Closed-walk bounds for the Γ-matrix Kitaev model on a modulated square lattice, K = (3, 1, 2, 1)

Spins 3/2, each with five anticommuting Hermitian matrices Γ that square to 1, sit on an infinite square lattice with a periodic pattern of couplings. Its 2D cell has four sites (A1, A2, B1, B2), and A2(0,−1) is A2 shifted by (0,−1) cells. Each cell's eight bonds form four classes of equivalent bonds:
class 1, K₁ = 3: A1–A2, A1–A2(0,−1) (making chains)
class 2, K₂ = 1: A1–B1, A2–B2(1,0) (making dimers)
class 3, K₃ = 2: B1–B2, B1–B2(0,−1) (making chains)
class 4, K₄ = 1: A1–B1(1,0), A2–B2 (making dimers)
At these couplings classes 2 and 4 are also equivalent to each other, but only symmetries that keep each class are used.
A site uses a different Γ for each of its bonds in H = Σ K ΓᵢΓⱼ. Bound the ground-state energy per site, e, without assuming a flux sector.

Bounds are rounded outwards (lower ones down, upper ones up). Gaps come from the printed bounds.

Kitaev's mapping turns H into free Majorana fermions with conserved bond signs uᵢⱼ = −uⱼᵢ = ±1. For the best signs, e = −⟨|ε|⟩/2, averaged over the eigenvalues ε of Mᵢⱼ = iKuᵢⱼ. Row sums show |ε| ≤ 8. The moments μₙ = ⟨εⁿ⟩ count closed walks, and odd loops cancel against their reverses. Let w₁, w₂, w₃, w₄, w₅ be the mean product of iu around these loops, from −1 (π flux) to 1:
w₁: A1–A2–B2–B1, four squares a cell
w₂: A1–A2–B2–B1–B2(0,−1)–A2(0,−1), two hexagons a cell
w₃: A1–A2–A1(0,1)–B1(0,1)–B2–B1, two hexagons a cell
w₄: A1–A2–B2(1,0)–A2(1,0)–A1(1,0)–B1(1,0), two hexagons a cell
w₅: A1–B1–B2–A2–B2(1,0)–B1(1,0), two hexagons a cell
With ΣK² = 20 at A1 and 10 at B1,
  μ₂ = 15
  μ₄ = 401 + 48w₁
  μ₆ = 12930 + 3240w₁ + 216w₂ + 216w₃ + 54w₄ + 24w₅
  μ₈ = 455097 + 169440w₁ + 18144w₂ + 18144w₃ + 5904w₄ + 2464w₅ + 9128v
where −1 ≤ v ≤ 1 averages the 36 further loops a cell that 8 steps can trace.

Cauchy–Schwarz gives e ≥ −√μ₂/2 ≥ −1.9365. An even polynomial that touches t = |ε| from above at 3 and 6 uses more:
  32076 + 6075t² − 108t⁴ + t⁶ − 26244t = (t − 3)²(t − 6)²(99 + 18t + t²) ≥ 0.
Averaging gives 26244⟨|ε|⟩ ≤ 92823 − 1944w₁ + 216w₂ + 216w₃ + 54w₄ + 24w₅, which is at most 95277, at w₁ = −1, w₂ = 1, w₃ = 1, w₄ = 1 and w₅ = 1. So e ≥ −31759/17496 > −1.8153.

For a trial sector, take u = 1 along each bond as listed, but −1 on A1–A2 and B1–B2(0,−1), repeated in every cell. Then w₁ = −1, w₂ = 1, w₃ = 1, w₄ = 1 and w₅ = 1, and this sector has μ₄ = 353 and μ₆ = 10200. Hölder's inequality gives e ≤ −√(μ₂³/μ₄)/2 ≤ −1.5460, and polynomials under |ε| of degree 8 and 60 give −1.7121 and −1.7803. An uncertified band sum is −1.7807.

Any even polynomial above |ε| on [0, 8] bounds e from below once every loop is given its worst flux. A linear program picks one of each degree, and Sturm's theorem checks it. The last two columns describe the uncertified optimum, and like the gap they use the loop relations.
degree | loop types | e ≥ | with loop relations | relative gap to −1.7803 | touches at t | w₁, w₂, w₃, w₄
2 | 0 | −1.9365 | −1.9365 | 8.8% | 3.9 | –
4 | 1 | −1.8732 | −1.8732 | 5.2% | 3.5, 8.0 | −1
6 | 5 | −1.8112 | −1.8112 | 1.7% | 2.7, 5.6 | −1, 1, 1, 1
8 | 15 | −1.8075 | −1.8046 | 1.4% | 2.5, 5.4, 8.0 | −1, 1, 1, 1
10 | 65 | −1.8015 | −1.7906 | 0.58% | 2.0, 4.1, 6.0 | −1, 1, 1, 1
The 2382 loop relations at degree 10 are among the linear inequalities that follow when two loops' signs fix that of a third.

The best lower bound is the table's entry for degree 10 with loop relations, from a separate polynomial that isn't printed. So −1.7906 ≤ e ≤ −1.7803. At degree 10 with the loop relations, w₁ ≥ −0.74 would force e ≥ −1.7799, so over 87% of those squares have π flux; and w₂ ≤ 0.66 would force e ≥ −1.7801, so over 83% of those hexagons have zero flux; and w₃ ≤ 0.66 would force e ≥ −1.7801, so over 83% of those hexagons have zero flux. Only w₁, w₂ and w₃ were tested in this way.